Two qubits with XY exchange, and one mode with transverse coupling

With Pauli matrices X, Y, Z and an untruncated oscillator a, in units of a's quantum,
H = X₁X₂ + Y₁Y₂ + a†a + X₁(a + a†).
Bound the ground energy E from below, by sums of squares and by constraints on the ground state's moments.

Bounds are rounded outwards (lower ones down, upper ones up). Gaps and percentages come from the printed numbers, unless stated otherwise.

H is real and commutes with X₁X₂ and Y₁Y₂(−1)^(a†a). A Ritz state with up to 10 quanta gives E ≤ −2.436545, which is S ≈ 0.437 below the uncoupled level at −2.000. Dropping the square A†A with A = X₁ + a leaves −1 + X₁X₂ + Y₁Y₂, so E ≥ −3.0000, a gap of 1.3 S.

Any other squares A†A may be dropped too, if what remains acts on the qubits alone. Letting A combine a, a† and qubit operators of the same symmetry gives −2.5287, closing 84% of that gap. Further terms in A, the best pair first, with the runners-up in brackets:
Y₁Y₂a and Y₁Y₂a†: −2.4582, 96% closed (in their place, the pair with Z₁Z₂a would reach about −2.4582 and that with X₁X₂a −2.5287).

Pruned and rounded, such a certificate is H = R + Σ Qᵢⱼvᵢ†vⱼ, with Q positive semidefinite and given by its lower triangle:
v = (X₁, iZ₁Y₂, a, a†, Y₁Y₂a, Y₁Y₂a†),
Q = [0.69; 0.55, 0.69; 0.38, 0.12, 0.45; 0.12, 0.12, 0, 0.05; −0.12, −0.38, 0.05, 0, 0.45; −0.12, −0.12, 0, −0.05, 0, 0.05].
Expanding reproduces H's terms with oscillators, here up to adjoints:
X₁a: 0.38 + 0.12 + 0.38 + 0.12 = 1
a†a: 0.45 + 0.05 + 0.45 + 0.05 = 1
iZ₁Y₂a: −0.12 + 0.12 − 0.12 + 0.12 = 0
Y₁Y₂a†a: 2·0.05 − 2·0.05 = 0
What remains is R = −1.48 + X₁X₂, whose lowest eigenvalue gives E ≥ −2.48. This short version closes 92% of the first gap.

Allowing every A that is linear in the oscillator is the same as minimizing ⟨H⟩ over moments of degree 2 with all ⟨A†A⟩ ≥ 0, and gives −2.4582. An eigenstate also has ⟨[H, O]⟩ = 0, which that optimum violates. Of the most violated cases, these four gain most, with shares from unrounded bounds:
[H, X₁a] = −1 − X₁a − 2iZ₁Y₂a has the mean 0.080. Imposed alone, it closes 19% of what is left.
[H, X₂a] = −X₁X₂ − X₂a − 2iY₁Z₂a has the mean −0.080. Imposed alone, it closes 19% of what is left.
[H, iY₁Z₂a] = −Z₁Z₂ − 2X₂a − iY₁Z₂a − 2(Z₁Z₂a² + Z₁Z₂a†a) has the mean 0.080. Imposed alone, it closes 1.6% of what is left.
[H, iZ₁Y₂a] = Y₁Y₂ − 2X₁a − iZ₁Y₂a + 2(Y₁Y₂a² + Y₁Y₂a†a) has the mean −0.080. Imposed alone, it closes 1.6% of what is left.
A ground state has ⟨O†[H, O]⟩ ≥ 0 as well, since O cannot lower its energy. One case limits the fourth moment:
O = a²: ⟨2X₁a†²a + 2a†²a²⟩ ≤ 0.

In the table O runs over the products whose commutator fits the degree, and ⟨Oᵢ†[H, Oⱼ]⟩ is a positive matrix.
constraints | moments | lower bound | gap/S | time
degree 2: squares | 15 | −2.4582 | 0.050 | 10 ms
and [H, O] | 15 | −2.4450 | 0.019 | 10 ms
and O†[H, O] | 15 | −2.4450 | 0.019 | 40 ms
degree 4: squares alone | 35 | −2.4582 | 0.050 | 30 ms
and O†[H, O] for O = a² | 35 | −2.4376 | 0.0024 | 30 ms
and [H, O] | 35 | −2.43702 | 0.0011 | 30 ms
and O†[H, O] | 35 | −2.436619* | 1.7e-4 | 0.1 s
*Proved, but the solver was too inaccurate to tell whether these constraints give more.
Squares of degree 4 alone gain nothing, as their quartic terms cannot cancel. The solver's residuals are bounded with the ground state's ‖aᵏψ‖ ≤ 1, which follows from taking those powers for O. Maximizing ⟨H⟩ under the last row's constraints gives E ≤ −2.436503 with no trial state.

With ⟨H⟩ held below the Ritz bound, the sixth row encloses these moments of the equal mixture of ground states:
moment | first row's optimum (uncertified) | proved
⟨X₁X₂⟩ | −1.000 | [−1.0000, −0.9995]
⟨Y₁Y₂⟩ | −0.661 | [−0.688, −0.685]
⟨X₁a⟩ | −0.639 | [−0.573, −0.570]
⟨a²⟩ | 0.639 | [0.570, 0.573]
⟨a†a⟩ | 0.481 | [0.391, 0.395]